Cutting a C₂₂H₁₆ hydrocarbon with four hexagons into fragments: lower bounds in the Hubbard model

The molecule is C₂₂H₁₆, with the SMILES C=Cc1cccc2c(-c3ccccc3)c3ccccc3cc12. Its 22 carbons, numbered in that order, have one π orbital each, and the 25 bonds are 1–2–…–14, 15–16–…–22, 3–22, 7–22, 8–15, 9–14 and 15–20. The Hamiltonian is H = −t Σ hᵢⱼ + U Σ nᵢ↑nᵢ↓, where hᵢⱼ = Σσ (c†ᵢσ cⱼσ + h.c.) hops along a bond. Here t = 1 and U = 4, so energies are in units of t.

We bound E₀, the lowest energy of this finite lattice model with 22 π electrons, using interacting pieces of at most six atoms.

Bounds are rounded outwards (lower ones down, upper ones up, after a tiny safety margin that can shift even round values), unless marked “about”. Gaps and percentages come from the printed numbers.

From above, the best determinant found, which breaks spin symmetry with |n↑ − n↓| up to 0.87, gives −11.544 and a matrix-product state of bond dimension 300 gives E₀ ≤ −14.159, with a hopping energy of −24.3. For a lower bound, put xᵢ = nᵢ − 1 and qᵢ = xᵢ²/2. Since Σxᵢ = 0, the on-site terms equal 4Σqᵢ. If H is cut into pieces, E₀ is at least the sum of their lowest eigenvalues, each taken over all electron numbers N and spins S (Anderson's bound).

Start with the bonds. Each term is shared equally among those of the 25 pieces that contain it. Like pieces share a row.

piece | how many | N, S | energy ≥
−h₁₂ + 4q₁ + 2q₂ | 1 | 2, 0 | −1.0001
−h₂₃ + 2q₂ + (4/3)q₃ | 9 | 2, 0 | −1.3334
−h₃,₂₂ + (4/3)(q₃ + q₂₂) | 6 | 2, 0 | −1.4416
−h₄₅ + 2(q₄ + q₅) | 9 | 2, 0 | −1.2361

So E₀ ≥ −1.0001 − 9×1.3334 − 6×1.4416 − 9×1.2361 = −32.7752. The pieces' ground states disagree: ⟨q₂⟩ is 0.100 in {1, 2} but 0.154 in {2, 3} (the symmetry-averaged trial state has 0.098). Moving a little of a term to the piece where it contributes the higher energy raises the sum.

The next table tunes the shares, then adds a free-electron piece that spans the whole graph (its minimum is −Σ|one-electron levels|), and then lets overlapping pieces trade terms Sᵢ·Sⱼ, xᵢxⱼ and longer hops that cancel in the sum. A piece that lies inside a larger one is dropped. A linking piece is a bond that those rings miss, with its neighbours if that makes at most six.

pieces | how many | atoms in each | equal | tuned | free piece | trades | gap/hopping energy | seconds
bonds | 25 | 2 | −32.78 | −32.63 | −24.86 | −24.86 | 44% | 4.2
stars (an atom and its neighbours) | 21 | 3–4 | −19.63 | −17.17 | −17.17 | −17.04 | 12% | 7.6
connected triples | 35 | 3 | −21.58 | −19.59 | −19.09 | −19.06 | 20% | 17
hexagons with linking pieces | 6 | 5–6 | −17.21 | −16.55 | −16.53 | −16.32 | 8.9% | 20
connected sets of four | 58 | 4 | −21.50 | −16.71 | −16.71 | −16.19 | 8.4% | 87
bonds with all their neighbours | 24 | 4–6 | −19.31 | −16.31 | −16.31 | −15.72 | 6.4% | 90

For the bonds with all their neighbours, the three steps remove 58%, 0% and 11% of the equal shares' gap. The connected sets of four end above the hexagons with linking pieces, although the latter have up to six atoms. Without the free piece, the tuned bonds do worse than simply dropping U, which gives about −30.19.

Here is a whole certificate on the hexagons with linking pieces, with the shares from the column “tuned” rounded. A piece's slack is its mean in the trial state less its bound.

piece | copies | N, S | energy ≥ | slack
−(h₁₂ + h₂₃) − 0.5h₃₄ − 0.6h₃,₂₂ + 4(q₁ + q₂) + 3.5q₃ + 0.4q₂₂ | 1 | 5, 1/2 | −2.030 | 0.197
−0.5h₃₄ − 0.4h₃,₂₂ − (h₄₅ + h₅₆ + h₆₇) − 0.6h₇,₂₂ + 0.5q₃ + 4(q₄ + q₅ + q₆) + 2.7q₇ + 1.6q₂₂ | 1 | 6, 0 | −2.939 | 0.536
−0.9h₇₈ − (h₈₉ + h₈,₁₅) − 0.4(h₉,₁₀ + h₉,₁₄) + 0.5q₇ + 4.1q₈ + 3.2q₉ + 0.1(q₁₀ + q₁₄) + 0.8q₁₅ | 1 | 6, 0 | −2.611 | 0.544
−0.1h₇₈ − 0.4h₇,₂₂ − 0.3h₁₅,₂₀ − (h₂₀,₂₁ + h₂₁,₂₂) + 0.8q₇ − 0.1q₈ + 0.4q₁₅ + 1.8q₂₀ + 4q₂₁ + 2q₂₂ | 1 | 6, 0 | −2.023 | 0.460
−0.6(h₉,₁₀ + h₉,₁₄) − (h₁₀,₁₁ + h₁₁,₁₂ + h₁₂,₁₃ + h₁₃,₁₄) + 0.8q₉ + 3.9(q₁₀ + q₁₄) + 4(q₁₁ + q₁₂ + q₁₃) | 1 | 6, 0 | −3.224 | 0.104
−(h₁₅,₁₆ + h₁₆,₁₇ + h₁₇,₁₈ + h₁₈,₁₉ + h₁₉,₂₀) − 0.7h₁₅,₂₀ + 2.8q₁₅ + 4(q₁₆ + q₁₇ + q₁₈ + q₁₉) + 2.2q₂₀ | 1 | 6, 0 | −3.731 | 0.558

So E₀ ≥ −2.030 − 2.939 − 2.611 − 2.023 − 3.224 − 3.731 = −16.558. The slacks add up to 2.399, which is this certificate's gap, and 23% of that lies in the piece on {15, 16, 17, 18, 19, 20}. The best entry in the table of all the cuts gives −15.72 ≤ E₀ ≤ −14.159.